A two-dimensional donor with Rashba and Dresselhaus couplings, in a Zeeman field

In effective atomic units, H = ½p² + σ_xp_y − ½σ_z − 1/r, with Pauli matrices σ. The Rashba and Dresselhaus constants are 0.5 and 0.5, with x along [110]. Enclose E, the lowest level with J_z = L_z + σ_z/2 ≡ 1/2 mod 2, in the 2D continuum.

Bounds, including intermediate ones, are rounded outwards (lower ones down, upper ones up), and each ε up to which W ≥ 0 is proved is rounded down. Gaps and percentages come from the printed numbers.

Without the attraction, H₀ has the lowest band ½p² − √(p_y² + 0.5²). At its minimum the spin makes an angle with the field whose cosine is 0.5, and the energy is E₀ = −1²/2 − 0.5²/2 = −0.625.

Absorbing the coupling into a matrix gauge field costs at most 1/2, so the diamagnetic inequality gives E ≥ −2 − 0.5 − 0.5 = −3. Giving 0.33p² to the attraction puts its lowest level in this sector, n = 1/2, at −2/0.66. Then the band of H₀ − 0.33p² starts at −1²/0.68 − 0.34·0.5²/2 ≥ −1.514. Together, E ≥ −4.545. From above, the trial function e^(−λr) with n, m, spin = 1/2, 0, ↑ has ⟨H⟩ = 0.5λ² − 2λ − 0.5, and λ = 2 gives E ≤ −2.5.

To prove E ≥ ε, show that H − ε has no negative eigenvalue. For a share t of the kinetic energy, write H − ε = [t(p² + λ²)/2 − 1/r] + W. The bracket is diagonal in the Sturmians, which are Coulomb functions with the common exponent λ and ⟨1/r⟩ = 1. Its entries are tλn − 1, with n = radial nodes + |m| + ½, so only the first few are negative. If W ≥ 0, then W ≥ WP(PWP)⁻¹PW for any projector P (Aronszajn), and with P on a few Sturmians that leaves a finite matrix. For one function φ, with w = ⟨s, Wφ⟩ on each Sturmian s, the determinant changes sign, so that one negative eigenvalue is lifted, if ⟨φ, Wφ⟩ + Σw²/(tλn − 1) < 0. Sturmians left out of a table have w = 0.

Take t = 0.58, λ = 2.5 and ε = −3.11. Then the band of H₀ − 0.29p² starts at −1²/0.84 − 0.42·0.5²/2 ≥ −1.24298. That is at least ε + tλ²/2 = −1.2975, so W ≥ 0. For the single Sturmian φ with n, m, spin = 1/2, 0, ↑,
  Wφ = [0.525/r − 0.015 + σ_xp_y − ½σ_z]φ.
The table has each operator's element between s and φ at λ = 1. By scaling, w is their sum with the weights −0.015/2.5 = −0.006, 1 and −0.5/2.5 = −0.2, plus 0.525 for s = φ.
s (n, m, spin) | overlap | σ_xp_y | σ_z | w | tλn − 1 | w²/(tλn − 1)
1/2, 0, ↑ | 1/2 | 0 | 1/2 | 0.4220 | −0.275 | −0.6476
3/2, 0, ↑ | −1/2 | 0 | −1/2 | 0.1030 | 1.175 | 0.009029
3/2, 1, ↓ | 0 | √2/4 | 0 | 0.3536 | 1.175 | 0.1064
3/2, −1, ↓ | 0 | −√2/4 | 0 | −0.3536 | 1.175 | 0.1064
The last column and ⟨φ, Wφ⟩ = 0.4220 add up to −0.0038 < 0. That lifts the bracket's only negative entry, so E ≥ −3.11.

A mixture φ = Σ c·s does better, at t = 0.55, λ = 2.5 and ε = −2.91. Then the band of H₀ − 0.275p² starts at −1²/0.9 − 0.45·0.5²/2 ≥ −1.16737. That covers ε + tλ²/2 = −1.19125. With ⟨X⟩ for ⟨s, Xφ⟩ at λ = 2.5,
  w = ⟨s, Wφ⟩ = 1.125·n·c − 0.215⟨1⟩ + ⟨σ_xp_y⟩ − 0.5⟨σ_z⟩.
s (n, m, spin) | c | ⟨1⟩ | ⟨σ_xp_y⟩ | ⟨σ_z⟩ | w | tλn − 1 | w²/(tλn − 1)
1/2, 0, ↑ | 20 | 4.200 | −1.414 | 4.200 | 6.833 | −0.3125 | −149.4
3/2, 0, ↑ | −1 | −4.600 | 0 | −4.600 | 1.602 | 1.0625 | 2.415
3/2, 1, ↓ | −2 | −1.200 | 7.071 | 1.200 | 3.354 | 1.0625 | 10.59
3/2, −1, ↓ | 2 | 1.200 | −7.071 | −1.200 | −3.354 | 1.0625 | 10.59
5/2, 0, ↑ | 0 | 0.4000 | 1.414 | 0.4000 | 1.128 | 2.4375 | 0.52
5/2, 1, ↓ | 0 | 0.6928 | −0.6124 | −0.6928 | −0.4150 | 2.4375 | 0.071
5/2, −1, ↓ | 0 | −0.6928 | 0.6124 | 0.6928 | 0.4150 | 2.4375 | 0.071
5/2, 2, ↑ | 0 | 0 | −1.732 | 0 | −1.732 | 2.4375 | 1.231
5/2, −2, ↑ | 0 | 0 | −1.732 | 0 | −1.732 | 2.4375 | 1.231
Here Σ cw = 121.6 and the last column sums to −122.7. Their total is negative, so E ≥ −2.91.

Now P takes all Sturmians with n ≤ N. The upper bound is Rayleigh–Ritz's in the same shells, with its own λ, and both are checked in interval arithmetic.
N | functions | λ | t | lower | upper | gap/binding | seconds, given λ
1/2 | 1 | 2.4 | 0.61 | −3.09 | −2.50 | 0.26 | 0.01
3/2 | 4 | 2.4 | 0.57 | −2.899 | −2.858 | 0.018 | 0.009
5/2 | 9 | 2.4 | 0.57 | −2.88904 | −2.8860 | 0.0013 | 0.009
9/2 | 25 | 2.4 | 0.57 | −2.8881781 | −2.8881676 | 4.6e-6 | 0.01
13/2 | 49 | 2.4 | 0.57 | −2.888175301 | −2.888175268 | 1.5e-8 | 0.01
The binding energy obeys 2.263175268 ≤ E₀ − E ≤ 2.263175301, and relative gaps use its lower end. The earlier lower bounds fall short of the best upper one by 4.9% (diamagnetic inequality), 73% (shared kinetic energy), 9.8% (one-function projection) and 0.96% (mixture).

Perturbation theory from −2 adds −0.5 at first order, and −0.5 (|m| = 1) at second order. Its total, −3.000, is below the best lower bound by 4.9% of the binding energy.

At N = 5/2 and λ = 2.4, a small t leaves more Sturmians with tλn < 1, and a large t makes W ≥ 0 fail sooner:
t | 1/(tλ) | W ≥ 0 is proved up to ε = | lower
0.06 | 6.94 | −0.823 | none found
0.1 | 4.17 | −0.957 | none found
0.3 | 1.39 | −1.666 | −2.8951
0.57 | 0.731 | −2.859 | −2.88904
0.78 | 0.534 | −4.547 | −4.55

The best Ritz function's moments (uncertified), with the first trial's in brackets, are ⟨1/r⟩ ≈ 4.14 (4.00), ⟨r⟩ ≈ 0.475 (0.500), ⟨σ_xp_y⟩ ≈ −0.812 (0) and ⟨σ_z⟩ ≈ 0.825 (1.00). The weights of abs(m) = 0, 1 and 2 are 0.9061, 0.0872 and 0.0064, with the rest at higher abs(m).

Varying the Zeeman field:
Zeeman field | E₀ | binding at least | at most
0 | −0.5 | 1.9999 | 2.0001
0.25 | −0.53125 | 2.1560 | 2.1561
0.5 | −0.625 | 2.2631 | 2.2632
1 | −1 | 2.3166 | 2.3167
2 | −2 | 2.2316 | 2.2317
So the binding energy isn't monotonic in it.

The sector's lowest level of H + gσ_z is concave in g, and its slope is the mean ⟨σ_z⟩. So the chords between lower bounds at ±g and E ≤ −2.888175268 enclose that mean.
g | lower at g | lower at −g | mean ≥ | ≤
0.1 | −2.806481867 | −2.971420136 | 0.816 | 0.833
0.01 | −2.879932926 | −2.896433165 | 0.8242 | 0.8258
0.002 | −2.886525580 | −2.889825641 | 0.82484 | 0.82519